A few dressed operators in place of all of T1 and T2: 6 electrons in 5 orbitals of the triplet C=C[C]S

The triplet C₃H₄S (SMILES C=C[C]S, with its heavy atoms numbered from the left). Bond lengths in Å: C1–C2 1.37; C2–C3 1.36. We keep 6 electrons in 5 localized ROHF/6-31G* orbitals of the triplet, and freeze the other 32. Filled in the mean field: 1 = π(C1–C2–C3), 2 = p(S). Half filled: 3 = sp(C3), 4 = p(C1) − p(C3). Empty: 5 = π*(C1–C2–C3).

H = Σ h_pq E_pq + ½ Σ (pq|rs)(E_pq E_rs − δ_qr E_ps), where E_pq = a_p†a_q + b_p†b_q, and a and b annihilate up and down electrons. Our bounds are for this finite model, defined by these rounded integrals, with h_pq = h_qp, (pq|rs) = (qp|rs) = (rs|pq) and all others zero. Repulsion integrals under 8 were replaced by their mean field. All energies are in millihartree.
h11 = −1772, h22 = −1747, h33 = −1937, h44 = −1749, h55 = −1419, h12 = −65, h13 = 12, h14 = 213, h15 = 62, h23 = −91, h24 = 102, h25 = −54, h34 = 2, h35 = 2, h45 = 145
(11|11) = 418, (11|22) = 179, (11|33) = 288, (11|44) = 324, (11|55) = 428, (22|22) = 445, (22|33) = 285, (22|44) = 259, (22|55) = 189, (33|33) = 561, (33|44) = 401, (33|55) = 306, (44|44) = 397, (44|55) = 339, (55|55) = 462
(14|14) = 75, (15|15) = 103, (23|23) = 15, (24|24) = 24, (34|34) = 27, (35|35) = 9, (45|45) = 77
(11|14) = 24, (11|15) = −42, (11|23) = 18, (11|24) = −34, (11|25) = 9, (11|45) = 31, (22|12) = 9, (22|14) = −48, (22|23) = −21, (22|24) = 36, (22|34) = −10, (22|45) = −53, (33|12) = 17, (33|13) = −14, (33|14) = −89, (33|23) = 47, (33|24) = −41, (33|25) = 23, (33|35) = −8, (33|45) = −94, (44|12) = 12, (44|14) = −51, (44|15) = 15, (44|23) = 28, (44|24) = −42, (44|25) = 18, (44|45) = −51, (55|14) = 21, (55|15) = −49, (55|23) = 20, (55|24) = −36, (55|25) = 10, (55|45) = 30
(12|14) = −13, (12|45) = −13, (13|14) = 8, (13|34) = −10, (13|45) = 8, (14|15) = 28, (14|23) = −9, (14|24) = 8, (14|25) = −11, (14|45) = 70, (15|45) = 21, (23|24) = −15, (23|45) = −9, (24|25) = −8, (24|45) = 8, (25|45) = −12, (34|35) = −14

Can we bound the energy E of the lowest triplet to within 0.5 with a few well-chosen sums of cubic operators? The variational 2-RDM (two-electron reduced density matrix) lower bound, or bootstrap, is a semidefinite program. Its unknowns are the one- and two-body moments (expectation values), and it minimizes ⟨H⟩ under conditions that the true state meets. The moments that it finds, the minimizer, need not be those of any state. They can be taken real, and averaged over spin rotations. For an open shell, averaging over rotations makes the program smaller but the bound weaker. We start with the sum rules ⟨N⟩ = 6, ⟨E_pq N⟩ = 6⟨E_pq⟩ and ⟨S²⟩ = 2, and with ⟨O†O⟩ ≥ 0 for every O that removes two electrons (the P condition), adds two (Q) or moves one (G). The three-index conditions T1 and T2 are large, so we impose them only on a few chosen operators, such as eigenvectors of their matrices at the current minimizer. Each can give a separate inequality, or a row of a small matrix, which covers their combinations too. At each step we try further conditions, shortlist them by their results, and from that list keep the cheapest that meets the target, or else the cheapest that gains at least three quarters as much as the best.

For orbital 1, say, α1 = a1†a1, β1 = b1†b1, α1′ = 1 − α1, n1 = E11, m1 = 2 − n1, q1 = n1 − 1, S1 is its spin, and z1, s1 and d1 project on zero, single and double occupation. A configuration lists the number of electrons in each orbital. The upper bound comes from a trial state, here the lowest triplet eigenvector, at −6608.36. Its main configurations, with their weights rounded down, are 22110 92.8%, 12111 4.2%, 02112 1.8%, 12120 0.53%, 22101 0.21%, 02121 0.17%. Numbers are computed in floating point unless they are called proved. Proved bounds are rounded outwards. Unproved energies and gains can be off by 1 in their last digit, as we round them so that they add up. Working uses the printed numbers, an expectation value given without working uses the unrounded moments, and a 0 may be a small number rounded.

Step 1. P, Q and G give −6611.82, which leaves a gap of 3.46. We show a few of the moments, rounded, in units of 10⁻⁴. We mostly pick ones that differ a lot from the trial state's, or that a test below depends on.
moment | meaning | trial state | minimizer
d5 | π*(C1–C2–C3) doubly occupied | 189 | 341
z1 | π(C1–C2–C3) empty | 199 | 341
S1·S3 | spin correlation of π(C1–C2–C3) and sp(C3) | 71 | 188
S1·S5 | spin correlation of π(C1–C2–C3) and π*(C1–C2–C3) | 108 | 47
S3·S5 | spin correlation of sp(C3) and π*(C1–C2–C3) | 62 | 174
E54 | an electron from orbital 4 to π*(C1–C2–C3) | 749 | 837
E51² | a pair from π(C1–C2–C3) to π*(C1–C2–C3) | −2596 | −3112
Against the trial state, the minimizer changes the terms of H that move no electrons by +6.4. Among the others, it saves most on moving a pair from π(C1–C2–C3) to π*(C1–C2–C3) (−5.3).

Erdahl's T1 condition is ⟨O†O + OO†⟩ ≥ 0 for any sum O of products of three annihilators. The three-body terms cancel. T2 is like T1, but for products of a creator followed by two annihilators.
We count one eigenvector for each spin multiplet, and mark the quartets with a star. T1's lowest eigenvalues are −192, −109, −99*, −80, −65, −49, −14. T2's lowest eigenvalues are −333, −202, −192, −190, −163*, −157, −116. The lowest eigenvector of T2 begins 0.47 a5†b5a3 − 0.44 a1†a3b1 − 0.39 a3†b3a3 + 0.38 a4†b4a3 − 0.26 a5†a5b3. These terms carry 78% of its weight, and on their own give ⟨O†O + OO†⟩ = 517, so the small terms are what makes it negative.

To find the numbered tests, we scan thousands of simple three-index inequalities at the minimizer, and pick a few that it breaks, favouring short ones with a large estimated gain.

(1) This tests the amplitude for moving two electrons from orbital 4 to π(C1–C2–C3) and π*(C1–C2–C3) with the T2 operators u = b1†a1a4, v = b4†a1a5 and w = b5†a4a5, writing (u,v) for ⟨u†v + vu†⟩.
(u,u) = ⟨α1β1′α4 + α1′β1α4′⟩ = ⟨½ m1 − z1 + ⅔ S1·S4⟩ = ½(958) − 341 + ⅔(−225) = −12, which is already impossible
(v,v) = ⟨α1β4′α5 + α1′β4α5′⟩ = ⟨¼ m1 + ¼ n5 + ¼ m1q4 − ¼ m1n5 − ¼ q4n5 + ⅓ S1·S4 + ⅓ S1·S5 + ⅓ S4·S5⟩ = ¼(958) + ¼(912) + ¼(97) − ¼(1529) − ¼(−70) + ⅓(−225) + ⅓(47) + ⅓(−246) ≈ −14.3, which is already impossible
(w,w) = ⟨α4α5β5′ + α4′α5′β5⟩ = ⟨½ n5 − d5 + ⅔ S4·S5⟩ = ½(912) − 341 + ⅔(−246) = −49, which is already impossible
(u,v) = ⟨−a5†b1†b4a4⟩ = ⟨−½ E14E54⟩ = −½(−74) = 37
(u,w) = ⟨a1†b5†b1a5⟩ = ⟨−⅔ S1·S5⟩ = −⅔(47) ≈ −31
(v,w) = ⟨−a1†b5†b4a4⟩ = ⟨−½ E14E54⟩ = −½(−74) = 37
For O = u − v + w, (O,O) = −12 + (−14.3) + (−49) − 2(37) + 2(−31) − 2(37) ≈ −285, which is impossible. The trial state gives 32.

T2′ extends T2 by letting each of its two squares add its own single annihilators, on any of the same orbitals, to O. Three sets in braces give the orbitals for each of O's three factors. Eigenvectors halfway to the trial state are taken at the mean of its moments and the minimizer's.
A condition's cost is its number of Lagrange multipliers: one for an equation or inequality, and r(r + 1)/2 for each spin block with r rows, which makes 1000 for P, Q and G. Its gain is the rise in the bound when we add it and solve again.
To search for good orbitals for a type of condition, we estimate the gains of many choices, solve with up to three of the most promising, and list the best. Other candidates may just take the orbitals of a numbered test. In all we solve with 13 conditions, and list 11.
condition | cost | gain
5 lowest T1 eigenvectors as separate inequalities | 5 | 0.80
5 lowest T2 eigenvectors as separate inequalities | 5 | 0.92
(1) with any coefficients | 6 | 0.69
10 lowest T1 eigenvectors as separate inequalities | 10 | 0.87
10 lowest T2 eigenvectors as separate inequalities | 10 | 0.92
5 lowest T1 eigenvectors as one matrix | 11 | 1.54
5 lowest T1 eigenvectors halfway to the trial state as one matrix | 11 | 1.83
5 lowest T2 eigenvectors as one matrix | 11 | 0.96
5 lowest T2 eigenvectors halfway to the trial state as one matrix | 11 | 1.09
T2 on {3}†{1,5}{1,4,5} | 42 | 1.23
T2′ on the commutators [H, a_p] | 120 | 0.00
We keep the 5 lowest T1 eigenvectors halfway to the trial state as one matrix, and the gap falls to 1.63.

Step 2.
moment | meaning | trial state | minimizer
S1·S3 | spin correlation of π(C1–C2–C3) and sp(C3) | 71 | 28
S3·S5 | spin correlation of sp(C3) and π*(C1–C2–C3) | 62 | 96
E53 | an electron from sp(C3) to π*(C1–C2–C3) | −21 | 12
E51² | a pair from π(C1–C2–C3) to π*(C1–C2–C3) | −2596 | −2781
E41E32 | electrons from π(C1–C2–C3) to orbital 4 and from p(S) to sp(C3) | 111 | 242

T1's lowest eigenvalues are −71, −40, −33, −18, −16, −8.3, −7.1. T2's lowest eigenvalues are −96, −66, −57, −51, −46, −44, −38. The lowest eigenvector of T2 begins 0.57 a5†b5a3 − 0.33 a5†a5b3 − 0.33 a3†b3a3 + 0.32 a4†b4a3 − 0.25 a5†b3a3. These terms carry 71% of its weight, and on their own give ⟨O†O + OO†⟩ = 480.

(2) This tests the amplitude for moving an electron from π(C1–C2–C3) to π*(C1–C2–C3) with the T2′ operators u = E35a1, v = q3a1 and w = E35a5.
(u,u) = ⟨½ m1 + ½ n5 + ½ m1q3 − ½ m1n5 − ½ q3n5 − 2 S3·S5⟩ = 48
(v,v) = ⟨1 − s3⟩ = 37
(w,w) = ⟨½ + ½ q3 − ½ n5 + d5 − ½ q3n5⟩ = 4781
(u,v) = ⟨E53 − E53m3 − ½ E53m1⟩ = 49
(u,w) = ⟨−½ E51 + ½ E51n5 − ½ E51q3 − ½ E31E53⟩ = 535
(v,w) = ⟨½ E51E53⟩ = 20
For O = 9u − 6v − w, (O,O) = 81(48) + 36(37) + 4781 − 108(49) − 18(535) + 12(20) = −4681, which is impossible. The trial state gives 5609.

We solve with 11 conditions, and list 10.
condition | cost | gain
lowest T1 eigenvector | 1 | 0.10
lowest T2 eigenvector | 1 | 0.11
5 lowest T1 eigenvectors as separate inequalities | 5 | 0.30
5 lowest T2 eigenvectors as separate inequalities | 5 | 0.26
(2) with any coefficients | 6 | 0.03
10 lowest T2 eigenvectors as separate inequalities | 10 | 0.35
5 lowest T1 eigenvectors as one matrix | 15 | 0.35
5 lowest T2 eigenvectors as one matrix | 15 | 0.42
T1 on {3}{1,5}{1,3,5} | 22 | 0.09
5 lowest T1 eigenvectors in one matrix with those kept | 46 | 0.40
We keep the 10 lowest T2 eigenvectors as separate inequalities, and the gap falls to 1.28.

Step 3.
moment | meaning | trial state | minimizer
m1q3 | holes in π(C1–C2–C3) times excess electrons in sp(C3) | 7 | 45
q4n5 | excess electrons in orbital 4 times electrons in π*(C1–C2–C3) | −19 | −42
S1·S3 | spin correlation of π(C1–C2–C3) and sp(C3) | 71 | 48
E51² | a pair from π(C1–C2–C3) to π*(C1–C2–C3) | −2596 | −2691
E41n4 | an electron from π(C1–C2–C3) to orbital 4, times electrons in orbital 4 | −807 | −859

T1's lowest eigenvalues are −51, −31, −17, −12, −9.1, −5.1, −4.0. T2's lowest eigenvalues are −83, −56, −50, −40, −34, −29, −21. The lowest eigenvector of T2 begins 0.43 a5†b5a3 − 0.32 a3†b3a3 + 0.32 a4†b4a3 + 0.25 a4†b5a3 − 0.24 a5†a5b3. These terms carry 51% of its weight, and on their own give ⟨O†O + OO†⟩ = 602.

(3) This tests the amplitude for moving an electron from π(C1–C2–C3) to π*(C1–C2–C3) with the T1 operators u = a4b4a5, v = b1a4a5 and w = a4a5b5.
(u,u) = ⟨α4β4α5 + α4′β4′α5′⟩ = ⟨½ − ½ q4 − ½ s4 + ½ q4n5⟩ = 15
(v,v) = ⟨β1α4α5 + β1′α4′α5′⟩ = ⟨¼ m1 + ¼ n5 − ¼ m1q4 − ¼ m1n5 + ¼ q4n5 − ⅓ S1·S4 − ⅓ S1·S5 + ⅓ S4·S5⟩ = 77
(w,w) = ⟨α4α5β5 + α4′α5′β5′⟩ = ⟨½ − ½ q4 − ½ n5 + d5 + ½ q4n5⟩ = 4714
(u,v) = ⟨b4†b1 − b4†b1α4 − b4†b1α5⟩ = ⟨½ E41 − ½ E41n4 − ⅓ E41n5 − ⅙ E51E45⟩ = 2
(u,w) = ⟨b5†b4 − b5†b4α4 − b5†b4α5⟩ = ⟨−½ E54n5 + ½ E54m4⟩ = 222
(v,w) = ⟨−b5†b1 + b5†b1α4 + b5†b1α5⟩ = ⟨−⅙ E51 + ½ E51n5 + ⅓ E51q4 + ⅙ E41E54⟩ = −465
For O = 10u − 6v − w, (O,O) = 100(15) + 36(77) + 4714 − 120(2) − 20(222) + 12(−465) = −1274, which is impossible. The trial state gives 612. Mixing in 1274/1886 ≈ 68% of the trial state would repair it, so alone it can close at most that much of the gap.

We solve with 11 conditions, and list 10.
condition | cost | gain
(3) alone | 1 | 0.02
5 lowest T1 eigenvectors as separate inequalities | 5 | 0.09
5 lowest T2 eigenvectors as separate inequalities | 5 | 0.09
5 lowest T1 eigenvectors as one matrix | 15 | 0.12
5 lowest T1 eigenvectors halfway to the trial state as one matrix | 15 | 0.12
5 lowest T2 eigenvectors as one matrix | 15 | 0.13
5 lowest T2 eigenvectors halfway to the trial state as one matrix | 15 | 0.17
5 lowest T1 eigenvectors in one matrix with those kept | 46 | 0.23
T2 on {3}†{1,4,5}{1,4,5} | 51 | 0.06
5 lowest T2 eigenvectors in one matrix with those kept | 120 | 0.54
We keep the 5 lowest T2 eigenvectors in one matrix with those kept, and the gap falls to 0.74.

Step 4.
moment | meaning | trial state | minimizer
m1 | holes in π(C1–C2–C3) | 892 | 984
n5 | electrons in π*(C1–C2–C3) | 852 | 928
S1·S4 | spin correlation of π(C1–C2–C3) and orbital 4 | −206 | −236
S4·S5 | spin correlation of orbital 4 and π*(C1–C2–C3) | −214 | −247
E54 | an electron from orbital 4 to π*(C1–C2–C3) | 749 | 877
Against the trial state, the minimizer changes the terms of H that move no electrons by +4.32. Among the others, it saves most on moving an electron from π(C1–C2–C3) to π*(C1–C2–C3) (−3.04), then an electron from orbital 4 to π*(C1–C2–C3) (−0.96).

T1's lowest eigenvalues are −14, −11, −8.1, −5.4, −3.9, −2.7, −2.3. T2's lowest eigenvalues are −19, −17, −15, −14, −12, −11, −9.8. The lowest eigenvector of T2 begins 0.54 b4†b5b1 + 0.33 a4†b5a1 + 0.21 a4†a5b1 − 0.19 a2†b3a3 + 0.18 a1†a4b1. These terms carry 51% of its weight, and on their own give ⟨O†O + OO†⟩ = 250.

Braces limit O to some orbitals.
We solve with 10 conditions, and list 9.
condition | cost | gain
5 lowest T1 eigenvectors as separate inequalities | 5 | 0.07
5 lowest T2 eigenvectors as separate inequalities | 5 | 0.10
8 lowest T1 eigenvectors as separate inequalities | 8 | 0.08
10 lowest T2 eigenvectors as separate inequalities | 10 | 0.10
5 lowest T1 eigenvectors as one matrix | 15 | 0.11
5 lowest T2 eigenvectors as one matrix | 15 | 0.14
T1 on {1,4,5} | 37 | 0.05
5 lowest T1 eigenvectors in one matrix with those kept | 46 | 0.17
5 lowest T2 eigenvectors in one matrix with those kept | 210 | 0.22
We keep the 5 lowest T1 eigenvectors in one matrix with those kept, and the gap falls to 0.57.

Step 5.
moment | meaning | trial state | minimizer
q3 | excess electrons in sp(C3) | 8 | 26
s3 | sp(C3) singly occupied | 9991 | 9973
s4 | orbital 4 singly occupied | 9887 | 9868
E51 | an electron from π(C1–C2–C3) to π*(C1–C2–C3) | −9 | −8
E54 | an electron from orbital 4 to π*(C1–C2–C3) | 749 | 819

T1's lowest eigenvalues are −8.6, −7.1, −5.1, −4.5, −2.3, −0.7, −0.7. T2's lowest eigenvalues are −14, −10, −9.1, −8.1, −7.2, −6.1, −5.4. The lowest eigenvector of T2 begins 0.36 a5†b4a4 + 0.33 a5†b5a3 − 0.26 b4†b5b1 − 0.25 a4†b5a1 + 0.22 a4†b4a3. These terms carry 42% of its weight, and on their own give ⟨O†O + OO†⟩ = 228.

condition | cost | gain
lowest T2 eigenvector | 1 | 0.05
5 lowest T1 eigenvectors as separate inequalities | 5 | 0.05
5 lowest T2 eigenvectors as separate inequalities | 5 | 0.09
5 lowest T1 eigenvectors as one matrix | 15 | 0.07
5 lowest T1 eigenvectors halfway to the trial state as one matrix | 15 | 0.09
5 lowest T2 eigenvectors as one matrix | 15 | 0.13
5 lowest T1 eigenvectors in one matrix with those kept | 106 | 0.11
5 lowest T2 eigenvectors in one matrix with those kept | 210 | 0.18
We keep the 5 lowest T2 eigenvectors as separate inequalities, and the gap falls to 0.48.

These five additions cost 192, and meet the target. Leaving out each addition in turn would lose 0.00, 0.00, 0.33, 0.23 and 0.09. So step 1's addition, the costliest that the target can spare, could now be dropped, which would save 11 and leave a gap of 0.48. For comparison, P, Q and G would leave 0.58 with all of T1 at a cost of 875, or 0.04 with all of T2′ at a cost of 10455.

For the member of the multiplet with Sz = S, which S₊ annihilates, instead of the average over rotations, P, Q and G alone would cost 2795 and leave an energy gap of 0.01.

For the conditions that we kept, the Lagrange multipliers write H as a constant plus terms with nonnegative expectation values (a sum-of-squares certificate, too long to print). Rounding them and the trial state, checking in exact arithmetic and rounding the result outwards proves −6608.84 ≤ E ≤ −6608.35.
Evaluating the certificate in the trial state shows where the remaining gap is, rounded so as to add up: 0.02 in P, 0.04 in Q, 0.17 in G, 0.14 in step 3's addition, 0.05 in step 4's addition and 0.06 in step 5's addition. The other conditions have under 0.01 each.